Electrons at fillings 1/7, 2/7 and 4/9 of the lowest Landau level, between two metal gates

Spin-polarized electrons on the infinite plane are confined to the lowest Landau level, with ν particles per flux quantum. Lengths are in magnetic lengths ℓ, and energies in e²/ℓ. Metal planes lie at distance 6 on both sides. The pair potential is v(r) = Σⱼ (−1)ʲ/√(r² + 144j²), summed over all integers j, with transform v̂(k) = 2π tanh(6k)/k. We bound ε, the least interaction energy per particle less the uniform mean field, in this projected model.

Bounds are rounded outwards: lower ones and their terms down, and upper ones (the trial states' energies) up. Gaps and percentages come from the printed numbers.

The guiding centres Rⱼ have a structure factor s = ⟨|Σⱼ exp(ik·Rⱼ)|²⟩/N ≥ 0, averaged over angles and without the mean density's peak. Write x = k² and [f] = ∫s f exp(−x/2) dx. A particle has on average aₘ = 2ν − 2(−1)ᵐ + [Lₘ] ≥ 0 partners of relative angular momentum m, with Laguerre's Lₘ(x). The statistics make aₘ = 0 for even m. With U = v̂/(4π), ε = ε₀ + [U]/2, where ε₀ = −½∫U exp(−x/2) dx = −0.56941, rounded down. Since s ≥ 0, any W ≤ U has [W] ≤ [U]. A certificate is a W whose moment the constraints bound from below. Interval arithmetic proves each inequality for all x > 0.

Those are the pair constraints. For three-fermion operators O, ⟨O†O + OO†⟩ ≥ 0 gives matrix conditions on the same unknowns. T2 is for a pair with odd m and a hole with angular momentum j about it, up to some m + j. Its diagonal is aₘ/4 + [ψ] ≥ 1, where ψ = 2(i!/(i + l)!) xˡ Lᵢ⁽ˡ⁾(x)² exp(−x/2), i = min(m, j) and l = |m − j|. T1 is for three particles, up to some total angular momentum, and starts with 3a₁ + a₃ ≥ 16 − 16/(3ν).

ν = 1/7.
W = 0.509L₀ + 0.119L₁ + 0.038L₂ + 0.013L₃ = 0.679 − 0.234x + 0.077x²/2 − 0.013x³/6 ≤ U

x | 0.5 | 1 | 1.5 | 2 | 4 | 7.3 | 10 | 15
U | 0.7068 | 0.5000 | 0.4082 | 0.3536 | 0.2500 | 0.1851 | 0.1581 | 0.1291
W | 0.5714 | 0.4813 | 0.4073 | 0.3477 | 0.2203 | 0.1796 | 0.0223 | −1.481

So [W] = 0.83 − 1.358ν + 0.119a₁ + 0.013a₃, and ε ≥ −0.56941 + 0.31800 = −0.25141.

ν = 2/7.
W = 0.4822L₀ + 0.0974L₁ + 0.0297L₂ + 0.0091L₃ + 0.0022L₄ + 0.0004L₅ = 0.621 − 0.1949x + 0.0742x²/2 − 0.0219x³/6 + 0.0042x⁴/24 − 0.0004x⁵/120 ≤ U

x | 0.5 | 1 | 2.2 | 4 | 7.8 | 10 | 15 | 20.1
U | 0.7068 | 0.5000 | 0.3371 | 0.2500 | 0.1790 | 0.1581 | 0.1291 | 0.1115
W | 0.5324 | 0.4597 | 0.3368 | 0.2428 | 0.1774 | 0.1487 | 0.0544 | −0.3197

So [W] = 0.8144 − 1.242ν + 0.0974a₁ + 0.0091a₃ + 0.0004a₅, and ε ≥ −0.56941 + 0.22977 = −0.33964.

ν = 4/9.
W = 0.444L₀ + 0.076L₁ + 0.019L₂ + 0.006L₃ = 0.545 − 0.132x + 0.037x²/2 − 0.006x³/6 ≤ U

x | 0.5 | 1 | 2 | 3 | 4 | 6 | 10 | 15
U | 0.7068 | 0.5000 | 0.3536 | 0.2887 | 0.2500 | 0.2041 | 0.1581 | 0.1291
W | 0.4835 | 0.4305 | 0.3470 | 0.2885 | 0.2490 | 0.2030 | 0.0750 | −0.6475

So [W] ≥ 0.30155 + 0.058a₁ + 0.006(3a₁ + a₃ − 4), and ε ≥ −0.56941 + 0.15077 = −0.41864.

Upper bounds come from Hartree–Fock states. Uniform occupation gives νε₀, and each density wave adds its direct energy less its exchange. Laughlin's 1/p state has aₘ = 0 for m < p, so its energy is at most the largest that the constraints then allow.

State | ν = 1/7 | ν = 2/7 | ν = 4/9
uniform occupation | −0.0813 | −0.1626 | −0.2530
stripes | −0.1897 (period 5.7) | −0.2818 (period 4.5) | −0.3555 (period 4.1)
triangular Wigner crystal | −0.2226 | −0.3117 | −0.3697
triangular crystal of 2-particle bubbles | −0.1229 | −0.2626 | −0.3553
Laughlin fluid | −0.0531 (1/7) | −0.0570 (1/3 with quasiholes) | –
domains of Laughlin's 1/3 and 2/3 | – | – | −0.1256

Optimized lower bounds follow, first from the pair constraints up to a given m, and last with one group of them left out.

Constraints | ν = 1/7 | ν = 2/7 | ν = 4/9 | Time
s ≥ 0 alone | −0.5695 | −0.5695 | −0.5695 | –
m ≤ 1 | −0.2889 | −0.3560 | −0.4231 | 0.03 s
m ≤ 3 | −0.2502 | −0.3402 | −0.4217 | 0.04 s
m ≤ 5 | −0.2374 | −0.3392 | −0.4200 | 0.05 s
m ≤ 7 | −0.2328 | −0.3387 | −0.4199 | 0.05 s
m ≤ 11 | −0.2309 | −0.3385 | −0.4196 | 0.08 s
m ≤ 15 | −0.2309 | −0.3383 | −0.4196 | 0.1 s
m ≤ 19 | −0.2309 | −0.3383 | −0.4196 | 0.1 s
pairs and T1 to 15 | −0.2309 | −0.3383 | −0.4140 | 0.2 s
pairs and T2 to 4 | −0.2309 | −0.3383 | −0.4192 | 0.1 s
pairs and T2 to 10 | −0.2308 | −0.3342 | −0.4036 | 0.3 s
pairs and T1 to 15 and T2 to 16 | −0.2307 | −0.3319 | −0.4023 | 1 s
m ≤ 19 without the statistics' zeros | −0.2309 | −0.3389 | −0.4208 | –
m ≤ 19 without aₘ ≥ 0 | −0.3481 | −0.3850 | −0.4260 | –

With gaps relative to the best trial state's gain over uniform occupation:
At ν = 1/7, −0.2307 ≤ ε ≤ −0.2226 (5.7%); T1 and T2 close 2.4% of the gap that pairs leave.
At ν = 2/7, −0.3319 ≤ ε ≤ −0.3117 (14%); T1 and T2 close 24% of the gap that pairs leave.
At ν = 4/9, −0.4023 ≤ ε ≤ −0.3697 (28%); T1 and T2 close 35% of the gap that pairs leave.

The first amplitudes at the relaxations' optima are uncertified, and 0 means under 0.0005.

m | 1 | 3 | 5 | 7
pseudopotential Vₘ | 0.332 | 0.169 | 0.113 | 0.0841
ν = 1/7: aₘ with pair constraints | 0 | 0 | 0 | 0
with T1 and T2 | 0 | 0 | 0 | 0
in the best trial state | 0 | 0.01 | 0.10 | 0.39
ν = 2/7: aₘ with pair constraints | 0 | 0 | 2.73 | 3.58
with T1 and T2 | 0 | 0.56 | 2.47 | 1.21
in the best trial state | 0.13 | 0.90 | 1.80 | 1.74
ν = 4/9: aₘ with pair constraints | 0 | 3.39 | 3.17 | 0
with T1 and T2 | 0.35 | 3.08 | 1.88 | 0.98
in the best trial state | 0.83 | 2.31 | 2.05 | 1.29